Sum-rule bounds on the frontier π polarizability of thioxanthone

Thioxanthone, C₁₃H₈OS, has the SMILES O=c1c2ccccc2sc2ccccc12, whose order numbers its heavy atoms. It is held planar, with these (y, z) in Å and their images under y → −y: O1 (0, 2.50), C2 (0, 1.27), C3 (−1.28, 0.52), C4 (−2.47, 1.27), C5 (−3.71, 0.66), C6 (−3.79, −0.74), C7 (−2.63, −1.50), C8 (−1.36, −0.89), S9 (0, −1.94). Hydrogens lie on the outer bisectors, with C–H = 1.09 Å. Ĥ is the Coulomb Hamiltonian of 8 of its 16 valence π electrons (102 electrons in all are frozen) in 9 orbitals: π₅² π₆² π₇² π₈² of Hartree–Fock (RHF) in 6-31G, and the lowest 5 of the 7 virtual π combinations closest to the STO-3G space. Its rounded integrals define a finite-basis problem, not the continuum one. Energies are in Eh, with totals counted from E(RHF) = −969.079 Eh. The Fock levels are π₅ −0.364 (16% each on C13 and C5), π₆ −0.356 (16% on O1), π₇ −0.353 (17% each on C15 and C3), π₈ −0.298 (33% on S9), π₉ 0.124 (23% on C2), π₁₀ 0.187 (16% each on C10 and C8), π₁₁ 0.215, π₁₂ 0.223 (13% each on C14 and C4) and π₁₃ 0.312 (28% on C2). Percentages are uncertified weights of orbitals on atoms and, below, of vectors in excitations i → a of the RHF determinant (only the largest are listed).

ψ is the lowest of 2676 ¹A₁ states (in C₂v). An excited state n, at ω above it, has strength s = |⟨n|Y|ψ⟩|², where Y sums the electrons' coordinates. Bound α_yy = 2Σs/ω, and likewise α_zz, in atomic units, from the sums m_k = Σsωᵏ, which are expectation values in ψ, and a sharp floor under ω. Bounds are rounded outwards. Widths are taken from the printed bounds; other table entries, intermediate steps and diagnostics use unrounded values.

Y takes ψ into 2616 excited ¹B₂ states, as 31% π₇ → π₉, 27% π₈ → π₁₀ and 11% π₅ → π₁₂. The lowest (38% π₅ → π₉) has ω ≥ Δ = 0.300. Both ψ and Δ come from an untimed diagonalization, and are then verified. The sums are m₀ = 13.7476, m₁ = 5.20686, m₂ = 2.06007 and m₃ = 0.875920. Putting every ω at Δ gives Unsöld's α_yy ≤ 2m₀/Δ = 27.495/0.300 ≈ 91.7. The mean is a₁ = m₁/m₀ = 0.37875, so by convexity α_yy ≥ 27.495/0.37875 ≈ 72.5. With the variance b₁² = m₂/m₀ − a₁² ≈ 0.00640, the worst case is a 2×2 matrix with elements a₁, b₁ and a* that has one level at Δ. That needs a* = 0.300 + 0.00640/(0.37875 − 0.300) ≈ 0.3813, so α_yy ≤ 27.495/(0.37875 − 0.00640/0.3813) ≈ 76.0. From m₃ the true element is a₂ ≈ 0.7086, and 27.495/(0.37875 − 0.00640/0.7086) ≈ 74.36 is a lower bound again. In general the sums through m_2k fix k Lanczos steps, and α_yy = 2m₀/(a₁ − b₁²/(a₂ − b₂²/…)). As the derivatives of 1/ω alternate in sign, this is too low when cut off after a_k (Gauss), and too high when closed by the a* that puts a pole at Δ (Radau):
k | a_k | b_k | a* | α_yy ≥ | ≤ | width/middle
1 | 0.3787 | 0.08000 | 0.3813 | 72.5 | 76.0 | 4.7%
2 | 0.7086 | 0.2810 | 0.5413 | 74.36 | 74.85 | 0.66%
3 | 0.8440 | 0.3347 | 0.6701 | 74.646 | 74.729 | 0.11%
4 | 1.208 | 0.4530 | 0.6816 | 74.686 | 74.703 | 0.023%

The 4 steps take 33 ms. At k = 2, Gauss puts the rounded strengths 13.06 at 0.360 and 0.69 at 0.727, and Radau 4.19 at 0.300, 9.37 at 0.403 and 0.19 at 0.926. The uncertified spectrum's main lines are 0.740 at 0.301 (38% π₅ → π₉), 7.33 at 0.345 (56% π₈ → π₁₀) and 2.05 at 0.397 (51% π₆ → π₁₀). Radau's pole at Δ gives 37% of its bound, but the real level only 6.6% of α_yy. The upper side has 31% of the unrounded slack. The oscillator strengths sum to 2m₁ = 10.4, against 8 active electrons, and Kirkwood's continuum formula 4m₀²/8 = 94.50 is no lower bound here: it exceeds the upper one.

Z takes ψ into 2675 excited ¹A₁ states, as 27% π₈ → π₉, 17% π₆ → π₁₂ and 12% π₇ → π₁₀. The lowest (78% π₈ → π₉) has ω ≥ Δ = 0.259. Here m₀ = 11.40, so α_zz ≤ 22.80/0.259 ≈ 88.1, and then:
k | a_k | b_k | a* | α_zz ≥ | ≤ | width/middle
1 | 0.4116 | 0.08733 | 0.3090 | 55.4 | 59.0 | 6.3%
2 | 0.4759 | 0.2478 | 0.6269 | 57.64 | 58.26 | 1.1%
3 | 0.8607 | 0.3289 | 0.7215 | 58.06 | 58.18 | 0.21%

By each table's last row, the difference α_yy − α_zz lies in [16.506, 16.643], and its sign is settled at k = 1. At a frequency ν < 0.300, 2/ω becomes 1/(ω − ν) + 1/(ω + ν). At k = 4, the ν² coefficient of α_yy lies in [582.2, 584.8], and α_yy(ν) in:
ν | k = 1 | k = 2 | k = 4
0.09 | [76.9, 81.8] | [79.21, 80.06] | [79.737, 79.783]
0.18 | [93.7, 107.5] | [98.5, 102.2] | [100.42, 100.83]
0.27 | [147, 290] | [167, 232] | [183, 205]